Bounds from concavity in the Hubbard model on a chain with four-rings and four sites per cell at n = 1/4

Spin-½ electrons move on an infinite one-dimensional lattice with sites A, B, C and D in each cell. Each cell's bonds, with the far end's cell offset in brackets, are of five types:
  α: A–C
  β: A–D
  γ: B–C
  δ: A–A(1)
  ζ: D–D(1)
Coordination numbers are 4 for A, 1 for B, 2 for C, and 3 for D.

  H = −Σ_bonds t T_ij + Σ_sites U d_i,

with T_ij = Σ_σ (c†_iσ c_jσ + h.c.), n_i = n_i↑ + n_i↓ and d_i = n_i↑ n_i↓. Here t = 1 and U = 8. There are n = 1/4 electrons per site, or 1 per cell, and e is the ground-state energy per site. What do energy bounds at other values of U prove about w = ⟨∂H/∂U⟩ per site, in any ground state at U = 8?

Bounds on e and w are rounded outwards (lower ones down, upper ones up). Gaps come from the printed numbers.

Here w = 0.25⟨d_i on A⟩ + 0.25⟨d_i on B⟩ + 0.25⟨d_i on C⟩ + 0.25⟨d_i on D⟩, averaged over equivalent terms. The ground state at U = 8 is a trial state at any other U, so e(U) ≤ e(8) + (U − 8)w. A lower bound at a larger U therefore limits w from below, and one at a smaller U from above.

Lower bounds come from Anderson's argument. In a symmetry-averaged state equivalent terms have equal means, so one cell of H − μ Σ n_i has the same mean as any cluster operator h with the same total coefficient for each type of term. That mean is at least the lowest level of h over all particle numbers, or the sum of these if several clusters share h. The coefficients are optimized on the sites A0 D0 A1 D1 (I) and A0 B0 C0 D0 (II), and then on A0 D0 A1 B1 C1 D1 A2 D2, there with T_ij and S_i·S_j allowed on further pairs (S_i the spin at i), in 6 s a point. Sites are named by position, so B1 is site B of cell 1. Upper bounds are from matrix-product states of bond dimension up to 56. The gap between the two is given relative to the energy that the upper bound gains over uncorrelated sites, filled at random so as to minimize just the on-site terms. These have energy 0.

At U = 8, with sites numbered from 1 as listed, the coefficients on four sites, at μ = −2.3, round to
  h on I = −(T_12 + T_34)/2 − T_13 − T_24 + 8.19(d_1 + d_3)/2 + 8(d_2 + d_4)/2 + 1.77(n_1 + n_3)/2 + 2.3(n_2 + n_4)/2.
  h on II = −T_13 − T_23 − 0.19 d_1 + 8 d_2 + 8 d_3 + 0.53 n_1 + 2.3 n_2 + 2.3 n_3.
With 0, 1, 2, … electrons the lowest levels are about 0.00, −0.500, −0.500, 0.76, 2.37, 6.85, 11.67, 17.76, 24.33 on I; 0.000, −0.005, −0.013, −0.013, −0.013, 1.74, 4.90, 14.72, 26.07 on II. The proved minima give e ≥ [−0.4998 − 0.0126 − 2.3]/4 ≥ −0.704. A separate certificate, not shown, has less rounded coefficients, and its own minima over all particle numbers give −0.701.

At U = 16, the coefficients on four sites, at μ = −2.09, round to
  h on I = −(T_12 + T_34)/2 − T_13 − T_24 + 16.32(d_1 + d_3)/2 + 16(d_2 + d_4)/2 + 1.47(n_1 + n_3)/2 + 2.09(n_2 + n_4)/2.
  h on II = −T_13 − T_23 − 0.32 d_1 + 16 d_2 + 16 d_3 + 0.62 n_1 + 2.09 n_2 + 2.09 n_3.
The levels are about 0.00, −0.633, −0.635, 0.77, 2.57, 10.65, 19.09, 28.96, 39.44 on I; 0.000, −0.0004, −0.0004, −0.0004, 0.002, 1.59, 4.80, 22.16, 41.28 on II. The proved minima give e ≥ [−0.6346 − 0.0004 − 2.09]/4 ≥ −0.682.

The table's other lower bounds, including all those on 8 sites, come from separate certificates that are not shown. Unless stated otherwise, what follows uses the better lower bound in each row.
U | lower bound, 4 sites | lower bound, 8 sites | upper bound | gap
0 | −0.798 | −0.692 | – | –
2 | −0.754 | −0.658 | – | –
4 | −0.728 | −0.639 | −0.583 | 9.6%
6 | −0.712 | −0.627 | – | –
8 | −0.701 | −0.618 | −0.562 | 10%
12 | −0.689 | −0.608 | – | –
16 | −0.682 | −0.602 | −0.546 | 10%
24 | −0.674 | −0.595 | – | –
32 | −0.671 | −0.591 | – | –

The chords from U = 8 are:
  to 0: w ≤ (−0.562 + 0.692)/8 ≤ 0.017
  to 2: w ≤ (−0.562 + 0.658)/6 ≤ 0.016
  to 4: w ≤ (−0.562 + 0.639)/4 ≤ 0.020
  to 6: w ≤ (−0.562 + 0.627)/2 ≤ 0.033
  to 12: w ≥ (−0.608 + 0.562)/4 ≥ −0.012
  to 16: w ≥ (−0.602 + 0.562)/8 ≥ −0.005
  to 24: w ≥ (−0.595 + 0.562)/16 ≥ −0.003
  to 32: w ≥ (−0.591 + 0.562)/24 ≥ −0.002
So −0.002 ≤ w ≤ 0.016, from U = 32 and 2. The trial state has 0.003 (uncertified). With four sites the range is −0.005 to 0.030. The short chord to 12 is not the best, and over so small a step the gap 0.056 amounts to 0.014 in w. The lower limit adds nothing to the obvious w ≥ 0.

At U = 4 the best chords go to 32 and 0: w ≥ (−0.591 + 0.583)/28 ≥ −0.001 and w ≤ (−0.583 + 0.692)/4 ≤ 0.028, against 0.008 in the trial state.
At U = 16 the best chords go to 32 and 4: w ≥ (−0.591 + 0.546)/16 ≥ −0.003 and w ≤ (−0.546 + 0.639)/12 ≤ 0.008, against 0.001 in the trial state.
These two ranges overlap, so they do not prove that w changes at all. Concavity also fills in the table: e(10) is at least the average of −0.618 and −0.608, so at least −0.613, and at most −0.562 + 2 × (0.016) ≤ −0.530.